Glauber dynamics of the three-state Potts model on the honeycomb bilayer

Every site of the honeycomb bilayer (each site has 3 in-plane bonds and 1 interlayer bond) has a colour a, b or c. A configuration's weight has a factor 1/2 per in-plane bond with equal colours and 5/4 per interlayer bond with equal colours. At rate 1 each site is redrawn given the rest. Bound the generator's least nonzero decay rate Δ, for all large periodic systems whose sides are multiples of 6 cells.

All bounds and ranges are rounded outwards (lower limits down, upper ones up). The percentage width comes from the printed bounds.

Dobrushin's bound. A one-site difference between two coupled copies heals at rate 1. It spreads to a neighbour no faster than its influence, the total variation by which it changes that neighbour's law. So Δ ≥ 1 − Σ influence. Throughout, outside neighbours are treated as independent, even if shared or adjacent, which only adds cases. A site's law, as one neighbour (the partner) changes, with one row for each value of its odds, up to symmetry:
other neighbours | odds a:b:c without the partner | odds if the partner is a, b, c | influence
in-plane bond:
in-plane ab, interlayer c | 2:2:5 | 1:2:5, 2:1:5, 4:4:5 | 25/104
in-plane ab, interlayer a | 5:4:8 | 5:8:16, 5:2:8, 5:4:4 | 92/377
in-plane aa, interlayer b | 1:5:4 | 1:10:8, 2:5:8, 1:5:2 | 7/24
in-plane aa, interlayer a | 5:16:16 | 5:32:32, 5:8:16, 5:16:8 | 8/29
interlayer bond:
in-plane abc | 1:1:1 | 5:4:4, 4:5:4, 4:4:5 | 1/13
in-plane aab | 1:2:4 | 5:8:16, 2:5:8, 1:2:5 | 11/120
in-plane aaa | 1:8:8 | 5:32:32, 1:10:8, 1:8:10 | 2/19
Here 1 − (3·7/24 + 1·2/19) gives Δ ≥ 3/152.

Pairs. Minus the generator is a sum H of projectors hₓ = 1 − (conditional average over site x), which commute unless adjacent, so H² ≥ H + Σ{h,h′} over bonds. Also {h,h′} ≥ −c(h + h′), with c the two sites' maximal correlation given the rest. The largest distinct values:
bond | their odds without each other | joint weights | c²
in-plane | 5:16:16, 5:16:16 | [[25,160,160], [160,256,512], [160,512,256]] | 64/841
in-plane | 5:16:16, 1:5:4 | [[5,50,40], [32,80,128], [32,160,64]] | 0.07934
in-plane | 1:5:4, 1:5:4 | [[1,10,8], [10,25,40], [8,40,16]] | 0.08286
in-plane | 1:5:4, 1:4:5 | [[1,8,10], [10,20,50], [8,32,20]] | 0.08254
interlayer | 1:8:8, 1:8:8 | [[5,32,32], [32,320,256], [32,256,320]] | 4/361
interlayer | 1:8:8, 1:2:4 | [[5,8,16], [32,80,128], [32,64,160]] | 0.00922
interlayer | 1:8:8, 1:1:1 | [[5,4,4], [32,40,32], [32,32,40]] | 2/247
interlayer | 1:2:4, 1:2:4 | [[5,8,16], [8,20,32], [16,32,80]] | 0.00784
So c ≤ 0.2879 on in-plane bonds and 2/19 on interlayer bonds. Then 1 − (3·0.2879 + 1·2/19) gives Δ ≥ 0.0310.

Clusters. A semidefinite program shares the products in H² among the connected sets of k sites, so that each set's Σb{h,h′} + Σah is ≥ 0 for every boundary. Then Δ ≥ 1 − Σa, summed over the sets that contain a site.
k | shapes | boundary cases | Δ ≥ (each a constant) | Δ ≥ (each a depends on the neighbours) | unknowns in the latter | seconds
2 | 2 | 226 | 0.0311 | 0.169 | 84 | 0.3

Upper bound. Δ ≤ ⟨H²⟩/⟨H⟩ for any test function. Take Σεₓuₓ, with u = 1, 0, 0 on a, b, c and ε changing sign across in-plane bonds only. With dₓ = hₓuₓ, the ratio is 1 + 2Σ_bonds Re(ε*ε′)⟨dd′⟩/Σ_sites |ε|²⟨d²⟩. Each average lies between its extremes over all boundary conditions of a surrounding patch:
patch | ⟨d²⟩ | ⟨dd′⟩ in-plane | ⟨dd′⟩ interlayer | Δ ≤
8 sites (0.08 s) | 0.152 to 0.234 | 0.0237 to 0.0485 | −0.0188 to −0.0085 | 0.660
10 sites (0.2 s) | 0.158 to 0.229 | 0.0251 to 0.0481 | −0.0185 to −0.0089 | 0.633
Per cell, the last is 1 + (−12·0.0251 − 4·0.0089)/(4·0.229). So 0.169 ≤ Δ ≤ 0.633, a width of 73% of the upper bound.